Barta's rule for spinless fermions on a graph of five sites and seven bonds

The bonds ⟨ij⟩ are 1–2, 1–3, 1–4, 2–3, 2–4, 3–4, 4–5. N fermions have H = Σ [V nᵢnⱼ − t(cᵢ†cⱼ + cⱼ†cᵢ)]. Does Barta's rule, that E₀ ≥ min Hψ/ψ for positive ψ, apply to the lowest level E₀ of the sector named? Enclose that level.
  (a) N = 2; t = 3; V = −4; even under the site swap (1 2)
  (b) N = 2; t = 3 on 4–5 and −1 elsewhere; V = 2 on 1–2, 1–3, 2–3 and −1 elsewhere; even under the site swap (1 2)
  (c) N = 2; t = −1; V = −2; even under the site swap (1 2)

Bounds are rounded outwards (lower ones down, upper ones up). Percentages come from the rounded numbers as printed.

(a) Label each site by its occupation, and order the creation operators by site. A symmetry relabels them, and reordering gives a sign. The amplitudes (with their weights) are ψ₁ on 10100 (2), ψ₂ on 10010 (2), ψ₃ on 10001 (2), ψ₄ on 00110 (1), ψ₅ on 00101 (1), ψ₆ on 00011 (1). Configurations unrelated to these vanish in this sector. The weight w counts the configurations that share an amplitude, up to a sign. H is symmetric for the squared norm Σ wψ², and ⟨H⟩ = Σ wψ(Hψ)/Σ wψ². Now
  (Hψ)₁ = −7ψ₁ − 3ψ₂ + 3ψ₄
  (Hψ)₂ = −3ψ₁ − 7ψ₂ − 3ψ₃ − 3ψ₄
  (Hψ)₃ = −3ψ₂ − 3ψ₃ − 3ψ₅ − 3ψ₆
  (Hψ)₄ = 6ψ₁ − 6ψ₂ − 4ψ₄ − 3ψ₅
  (Hψ)₅ = −6ψ₃ − 3ψ₄ − 3ψ₆
  (Hψ)₆ = −6ψ₃ − 3ψ₅ − 4ψ₆
The rule needs every off-diagonal element of H to be negative or zero. Around ψ₂ → ψ₁ → ψ₄ → ψ₂ the elements are −3, 3, −6. An odd number are positive, and changing the signs of amplitudes keeps the elements' product. So they cannot all be made negative, and the rule does not apply.

For an upper bound, ψ = (0, 6, 5, 6, 5, 5) has Hψ = (0, −75, −63, −75, −63, −65) and ⟨H⟩ = (−900 − 630 − 450 − 315 − 325)/(72 + 50 + 36 + 25 + 25) = −655/52 ≤ −12.5961.

Making every off-diagonal element negative can only lower E₀, as replacing ψ by |ψ| shows, and then the rule holds. That matrix maps (8, 9, 5, 11, 6, 5) to (−116, −135, −75, −164, −78, −68), so E₀ ≥ −15. Completing squares keeps the signs:
  ⟨ψ|H + 13|ψ⟩ = 3(2ψ₁ − ψ₂ + ψ₄)² + (3/2)(−ψ₂ + 2ψ₄ − ψ₅)² + (−2ψ₃ − ψ₅ + 3ψ₆)² + (3/10)(5ψ₂ − 4ψ₃ − ψ₅)² + (1/70)(28ψ₃ − 23ψ₅)² + (37/14)ψ₅² ≥ 0,
so E₀ ≥ −13.

Hence −13 ≤ E₀ ≤ −12.5961, a gap of 4.7% of the trial energy's depth below the best unsymmetrized configuration (at −4). Numerically (uncertified) E₀ ≈ −12.6004, so the lower bound has 99% of the slack.

(b) Now
  (Hψ)₁ = 3ψ₁ + ψ₂ − ψ₄
  (Hψ)₂ = ψ₁ − 3ψ₃ + ψ₄
  (Hψ)₃ = −3ψ₂ + ψ₃ + ψ₅ + ψ₆
  (Hψ)₄ = −2ψ₁ + 2ψ₂ − ψ₄ − 3ψ₅
  (Hψ)₅ = 2ψ₃ − 3ψ₄ + ψ₆
  (Hψ)₆ = 2ψ₃ + ψ₅ − ψ₆
Around ψ₅ → ψ₃ → ψ₆ → ψ₅ the elements are 2, 1, 1, so again the rule does not apply.

For an upper bound, ψ = (2, −5, −4, 10, 8, 0) has Hψ = (−9, 24, 19, −48, −38, 0) and ⟨H⟩ = (−36 − 240 − 152 − 480 − 304)/(8 + 50 + 32 + 100 + 64) = −606/127 ≤ −4.7716. Yet (2, 3, 3, 3, 1, 2) goes to (6, −4, −3, −4, −1, 5), from which the rule would give the false E₀ ≥ −4/3.

With its off-diagonal elements made negative, H maps (2, 5, 5, 9, 8, 5) to (−8, −26, −23, −47, −42, −23), so E₀ ≥ −21/4 = −5.25. Better,
  ⟨ψ|H + 5|ψ⟩ = (1/4)(2ψ₃ + ψ₅ + 4ψ₆)² + (1/4)(8ψ₁ + ψ₂ − ψ₄)² + (3/20)(3ψ₂ + 5ψ₄ − 4ψ₅)² + (3/70)(14ψ₂ − 10ψ₃ + 3ψ₅)² + (1/1540)(78ψ₃ + 55ψ₅)² + (152/55)ψ₃² ≥ 0,
so E₀ ≥ −5.

Hence −5 ≤ E₀ ≤ −4.7716, a gap of 6.1% of the trial energy's depth below the best unsymmetrized configuration (at −1). Numerically E₀ ≈ −4.7720, so the lower bound has over 99% of the slack.

(c) Now
  (Hψ)₁ = −ψ₁ + ψ₂ − ψ₄
  (Hψ)₂ = ψ₁ − ψ₂ + ψ₃ + ψ₄
  (Hψ)₃ = ψ₂ + ψ₃ + ψ₅ + ψ₆
  (Hψ)₄ = −2ψ₁ + 2ψ₂ − 2ψ₄ + ψ₅
  (Hψ)₅ = 2ψ₃ + ψ₄ + ψ₆
  (Hψ)₆ = 2ψ₃ + ψ₅ − 2ψ₆
Around ψ₅ → ψ₃ → ψ₆ → ψ₅ the elements are 2, 1, 1, so again the rule does not apply.

For an upper bound, ψ = (3, −3, 1, 6, −2, 0) has Hψ = (−12, 13, −4, −26, 8, 0) and ⟨H⟩ = (−72 − 78 − 8 − 156 − 16)/(18 + 18 + 2 + 36 + 4) = −55/13 ≤ −4.2307. Yet (1, 3, 3, 1, 1, 1) goes to (1, 2, 8, 3, 8, 5), from which the rule would give the false E₀ ≥ 2/3.

With its off-diagonal elements made negative, H maps (5, 6, 3, 11, 5, 5) to (−22, −25, −13, −49, −22, −21), so E₀ ≥ −49/11 ≥ −4.4546. Better,
  ⟨ψ|H + 13/3|ψ⟩ = (1/21)(6ψ₃ + 3ψ₅ + 7ψ₆)² + (1/15)(10ψ₁ + 3ψ₂ − 3ψ₄)² + (1/390)(39ψ₂ + 26ψ₄ + 15ψ₅)² + (1/78)(13ψ₂ + 12ψ₃ − 9ψ₅)² + (1/6825)(138ψ₃ + 125ψ₅)² + (4208/975)ψ₃² ≥ 0,
so E₀ ≥ −13/3.

Hence −4.3334 ≤ E₀ ≤ −4.2307, a gap of 4.6% of the trial energy's depth below the best unsymmetrized configuration (at −2). Numerically E₀ ≈ −4.2361, so the lower bound has 95% of the slack.